Three different atoms in a one-dimensional trap

Atoms A, B and C of masses 3, 1 and 2 move on a continuous line, each in a harmonic trap with ħ = ω = 1. Pairs repel by gδ(x − x′), with g(AB) = 0.5, g(AC) = 3 and g(BC) = 5. E is the lowest level of even parity of the internal motion, without the centre of mass's ½.

Bounds are rounded outwards (lower ones down, upper ones up). Gaps come from the printed numbers.

In mass-scaled coordinates this is a plane oscillator, where a pair of reduced mass μ makes a δ line of strength γ = g√μ: 0.5√(3/4) = 0.43301 for AB, 3√(6/5) = 3.2863 for AC and 5√(2/3) = 4.0825 for BC. Each ordering fills a wedge of angle φ, with cos²φ = (3/4) × (6/5)/3² = 1/10 (71.57°) for BAC, cos²φ = (3/4) × (2/3)/1² = 1/2 (45.00°) for ABC and cos²φ = (6/5) × (2/3)/2² = 1/5 (63.43°) for ACB. Free levels are 1, 3, 3, 3, 5, 5, 5, 5, …, and hard cores on all three pairs give 1 + 180°/71.57° in BAC, so 1 ≤ E ≤ 3.516.

In the free state with (0, 0) quanta along and across AB, √π V = 0.43301 + 3.2863 + 4.0825 ≈ 7.802, so first order estimates 1 + 7.802/√π = 5.402, beyond even the hard-core value.

Weinstein weakens each line by letting it act on only n Hermite modes. With G their free resolvent, each negative eigenvalue of 1/γ + G(ε) is a level lifted above ε. Take ε = 2.22 and the mode exp(−x²/2), which leaves 1.72 for the motion across. On one line G = Γ(−0.61)/2Γ(−0.11) = 0.1906. Between lines √π G = Σⱼ C(2j, j) 4⁻ʲ cos²ʲφ/(2j + 1 − ε):
AB and AC: −1/1.22 + (1/20)/0.78 + (3/800)/2.78 + (1/3200)/4.78 + 2.73×10⁻⁵/6.78 + …, so the whole series gives G = −0.4255
AB and BC: −1/1.22 + (1/4)/0.78 + (3/32)/2.78 + (5/128)/4.78 + (35/2048)/6.78 + …, so G = −0.2558
AC and BC: −1/1.22 + (1/10)/0.78 + (3/200)/2.78 + (1/400)/4.78 + (7/16000)/6.78 + …, so G = −0.3867.
On AB, AC and BC, 1/γ + G = [[2.3094 + 0.1906, −0.4255, −0.2558], [−0.4255, 0.3043 + 0.1906, −0.3867], [−0.2558, −0.3867, 0.2449 + 0.1906]], with eigenvalues −0.014, 0.843 and 2.60. Of one free level under 2.22, none can stay, so E ≥ 2.22. At 2.27, [[2.545, −0.405, −0.225], [−0.405, 0.540, −0.364], [−0.225, −0.364, 0.481]] lifts zero of one, too few.

Rayleigh–Ritz with polynomials in each wedge's polar coordinates gives upper bounds. Gaps are relative to the shift from 1, about 1.50.
n | trial functions | lower | upper | gap | time
1 | 7 | 2.22 | 2.58 | 24% | 0.12 s
2 | 19 | 2.477 | 2.506 | 1.9% | 0.14 s
4 | 61 | 2.4992 | 2.5042 | 0.33% | 0.16 s
8 | 127 | 2.5028 | 2.5041 | 0.087% | 0.24 s
16 | 271 | 2.50370 | 2.50408 | 0.025% | 0.47 s
32 | 433 | 2.50395 | 2.50408 | 0.0087% | 1.2 s
So 2.50395 ≤ E ≤ 2.50408. Eight modes give 2.284 without AB (whose trial ⟨V⟩ is 0.180), 1.882 without AC (whose trial ⟨V⟩ is 0.169) and 1.901 without BC (whose trial ⟨V⟩ is 0.123).

The same methods enclose the other low levels of this symmetry.
level | free | bounds (lower at n = 8) | all cores hard
second | 3 | [3.478300, 3.478386] | 1 + 180°/63.43° ≈ 3.838 in ACB
third | 3 | [3.924124, 3.924144] | 1 + 180°/45.00° ≈ 5.000 in ABC
fourth | 3 | [4.3994, 4.4032] | 3 + 180°/71.57° ≈ 5.515 in BAC
fifth | 5 | [5.387720, 5.387819] | 3 + 180°/63.43° ≈ 5.838 in ACB
sixth | 5 | [5.48178, 5.48195] | 1 + 360°/71.57° ≈ 6.030 in BAC

Scaling all couplings:
g(AB), g(AC), g(BC) | lower at n = 16 | upper
0.05, 0.3, 0.5 | 1.378840 | 1.378859
0.25, 1.5, 2.5 | 2.14818 | 2.14848
1, 6, 10 | 2.80813 | 2.80845
5, 30, 50 | 3.318500 | 3.318578